Power iteration with two-sided bounds for the spin-1/2 XXZ model on a triangle with three tails

The bonds ⟨ij⟩ are 1–2, 1–3, 1–4, 2–3, 2–5, 3–6. H = Σ J [Δ SᵢᶻSⱼᶻ − SᵢˣSⱼˣ − SᵢʸSⱼʸ], in the sector whose total Sᶻ is N below its maximum. Enclose the lowest eigenvalue E₀ for
  (a) N = 2; J = 4; Δ = 1/2
  (b) N = 2; J = 4; Δ = 1
  (c) N = 2; J = 4 on 1–2, 1–3, 2–3 and 8 elsewhere; Δ = 1

Bounds are rounded outwards (lower ones down, upper ones up). Percentages come from the rounded numbers as printed.

(a) No off-diagonal element is positive, so by Perron–Frobenius some ground state is nonnegative and has every symmetry. Up to the site permutations (1 2 3)(4 5 6) and (1 2)(4 5), the amplitudes (with their weights) are ψ₁ on ↓↓↑↑↑↑ (3), ψ₂ on ↓↑↑↓↑↑ (3), ψ₃ on ↓↑↑↑↓↑ (6), ψ₄ on ↑↑↑↓↓↑ (3). The weight w counts the configurations that share an amplitude. H is symmetric for the squared norm Σ wψ², and ⟨H⟩ = Σ wψ(Hψ)/Σ wψ². On the amplitudes, H acts as
  (Hψ)₁ = −5ψ₁ − 4ψ₃
  (Hψ)₂ = ψ₂ − 4ψ₃
  (Hψ)₃ = −2ψ₁ − 2ψ₂ − 3ψ₃ − 2ψ₄
  (Hψ)₄ = −4ψ₃ + ψ₄

For any positive ψ, E₀ lies between the least and the greatest ratio Hψ/ψ (Collatz–Wielandt), taken entry by entry. A well-chosen constant minus H amplifies the ground state. Apply 1 − H repeatedly, removing common factors. Each row gives valid bounds, rounded outwards, with the first entry that sets each, and the best are kept:
ψ | Hψ | least ratio | greatest ratio
(1, 1, 1, 1) | (−9, −3, −9, −3) | −9.0000 (ψ₁) | −3.0000 (ψ₂)
(5, 2, 5, 2) | (−45, −18, −33, −18) | −9.0000 (ψ₁) | −6.6000 (ψ₃)
(25, 10, 19, 10) | (−201, −66, −147, −66) | −8.0400 (ψ₁) | −6.6000 (ψ₂)
(113, 38, 83, 38) | (−897, −294, −627, −294) | −7.9381 (ψ₁) | −7.5542 (ψ₃)
(505, 166, 355, 166) | (−3945, −1254, −2739, −1254) | −7.8119 (ψ₁) | −7.5542 (ψ₂)
The last ψ has ⟨H⟩ = −13059729/1686561 ≤ −7.7434.

Hence −7.8119 ≤ E₀ ≤ −7.7434, a gap of 1.0% of the trial energy's depth below the best unsymmetrized configuration (at −1). Numerically (uncertified) E₀ ≈ −7.7446, so the lower bound has 98% of the slack.

(b) Now
  (Hψ)₁ = −6ψ₁ − 4ψ₃
  (Hψ)₂ = 2ψ₂ − 4ψ₃
  (Hψ)₃ = −2ψ₁ − 2ψ₂ − 4ψ₃ − 2ψ₄
  (Hψ)₄ = −4ψ₃ + 2ψ₄

Apply 1 − H repeatedly:
ψ | Hψ | least ratio | greatest ratio
(1, 1, 1, 1) | (−10, −2, −10, −2) | −10.0000 (ψ₁) | −2.0000 (ψ₂)
(11, 3, 11, 3) | (−110, −38, −78, −38) | −12.6667 (ψ₂) | −7.0909 (ψ₃)
(121, 41, 89, 41) | (−1082, −274, −762, −274) | −8.9422 (ψ₁) | −6.6829 (ψ₂)
The last ψ has ⟨H⟩ = (−392766 − 33702 − 406908 − 33702)/(43923 + 5043 + 47526 + 5043) ≤ −8.5396.

Hence −8.9422 ≤ E₀ ≤ −8.5396, a gap of 6.2% of the trial energy's depth below the best unsymmetrized configuration (at −2). Numerically E₀ ≈ −8.5941, so the lower bound has 86% of the slack.

(c) Now
  (Hψ)₁ = −7ψ₁ − 8ψ₃
  (Hψ)₂ = 5ψ₂ − 4ψ₃
  (Hψ)₃ = −4ψ₁ − 2ψ₂ − 5ψ₃ − 4ψ₄
  (Hψ)₄ = −8ψ₃ + ψ₄

Apply 4 − H repeatedly:
ψ | Hψ | least ratio | greatest ratio
(1, 1, 1, 1) | (−15, 1, −15, −7) | −15.0000 (ψ₁) | 1.0000 (ψ₂)
(19, 3, 19, 11) | (−285, −61, −221, −141) | −20.3334 (ψ₂) | −11.6315 (ψ₃)
(361, 73, 297, 185) | (−4903, −823, −3815, −2191) | −13.5818 (ψ₁) | −11.2739 (ψ₂)
The last ψ has ⟨H⟩ = −13504521/1038879 ≤ −12.9991.

Hence −13.5818 ≤ E₀ ≤ −12.9991, a gap of 5.8% of the trial energy's depth below the best unsymmetrized configuration (at −3). Numerically E₀ ≈ −13.0306, so the lower bound has 95% of the slack.